Stability against breakup of charges (−1, −1, −1, +4) of masses (10, 2, 1.5, 1)

Four point charges move in continuous three-dimensional space, with H = Σ pᵢ²/2mᵢ + Σᵢ<ⱼ qᵢqⱼ/rᵢⱼ and ħ = 1. Particles 1 to 4 have charges −1, −1, −1, +4 and masses 10, 2, 1.5, 1. E is the bottom of the spectrum, at zero total momentum. Labels such as 14 name groups of particles. Is there a bound state, and by how much?

All bounds are rounded outwards (lower ones down, upper ones up). Percentages come from the printed numbers and, except the first trial function's, are rounded down.

By the HVZ theorem the continuum starts at the lowest breakup into two fragments. A trial energy proves binding only against lower bounds on those. A fragment with no attraction counts as 0, and a pair with attraction −g/r and ν = 1/mᵢ + 1/mⱼ has −g²/(2ν). Triples are bounded below by a verified local energy (Barta) or by their pairs. Upper bounds come from Gaussians or from their own breakups. Rounded outwards:
14: g = 4, ν = 1.1, energy [−7.2728, −7.2727]
24: g = 4, ν = 1.5, energy [−5.3334, −5.3333]
34: g = 4, ν = 5/3, energy −4.8
124: [−12.1619, −12.1291], at least 66% below its pair 14
134: [−11.4737, −11.4529], at least 57% below its pair 14
234: [−9.2290, −9.2166], at least 72% below its pair 24

The breakups are:
fragments | their charges | energy
124 + 3 | +2, −1 | [−12.1619, −12.1291]
134 + 2 | +2, −1 | [−11.4737, −11.4529]
234 + 1 | +2, −1 | [−9.2290, −9.2166]
14 + 23 | +3, −2 | [−7.2728, −7.2727]
13 + 24 | −2, +3 | [−5.3334, −5.3333]
12 + 34 | −2, +3 | −4.8
123 + 4 | −3, +4 | 0
The lowest is 124 + 3. If the lowest breakup has oppositely charged fragments, their 1/r tail binds them. Here every breakup is of that type. So the system is bound whatever a trial function gives.

A first trial function is exp(−Σ aᵢⱼrᵢⱼ²), with a₁₄ = 3.3, a₂₄ = 1.2, a₃₄ = 0.80 and the rest zero. Its kinetic energy is (3/2)Σaν ≈ (3/2)(3.3 × 1.1 + 1.2 × 1.5 + 0.80 × 5/3) ≈ 10.15. Each ⟨1/r⟩ is √(8/(πΩ)), where Ω is the pair's resistance in a network of conductances aᵢⱼ: Ω₁₂ = 1.136, Ω₁₃ = 1.553, Ω₁₄ = 0.3030, Ω₂₃ = 2.083, Ω₂₄ = 0.8333, Ω₃₄ = 1.250. The potential energy is 1.497 + 1.281 − 4 × 2.899 + 1.106 − 4 × 1.748 − 4 × 1.427 ≈ −20.41. The total, about −10.26, is 16% short of −12.1619.

Sums of such Gaussians, with every aᵢⱼ locally optimized as a random search adds terms, under a growing cap on their widths, give in ball arithmetic the upper bounds U. Margins are relative, and rounded down.
Gaussians | U | margin below −12.1619 | below −12.1291 (no proof) | seconds
1 | −12.33 | 1.38% | 1.65% | 0.02
3 | −13.77 | 13.2% | 13.5% | 0.07
8 | −14.50 | 19.2% | 19.5% | 0.2
20 | −14.6524 | 20.4% | 20.8% | 0.8
60 | −14.6878 | 20.7% | 21.0% | 2.0
200 | −14.6903 | 20.7% | 21.1% | 9.7

U first passes −12.1619 with one Gaussian. The system is bound, by at least 2.52. A separate splitting of H into triples gives E ≥ −15.086, so the binding energy is at most 2.96.

In the last trial state (⟨1/r⟩ is rounded so as to raise the energy, and ⟨r⟩ is uncertified):
pairs | qᵢqⱼ | ⟨1/r⟩ | ⟨r⟩ | ⟨r⟩ of the pair alone
12 | +1 | 2.3715 | 0.558 | –
13 | +1 | 2.0352 | 0.663 | –
14 | −4 | 3.9047 | 0.376 | 0.413
23 | +1 | 1.6323 | 0.810 | –
24 | −4 | 2.6869 | 0.549 | 0.563
34 | −4 | 2.2631 | 0.657 | 0.625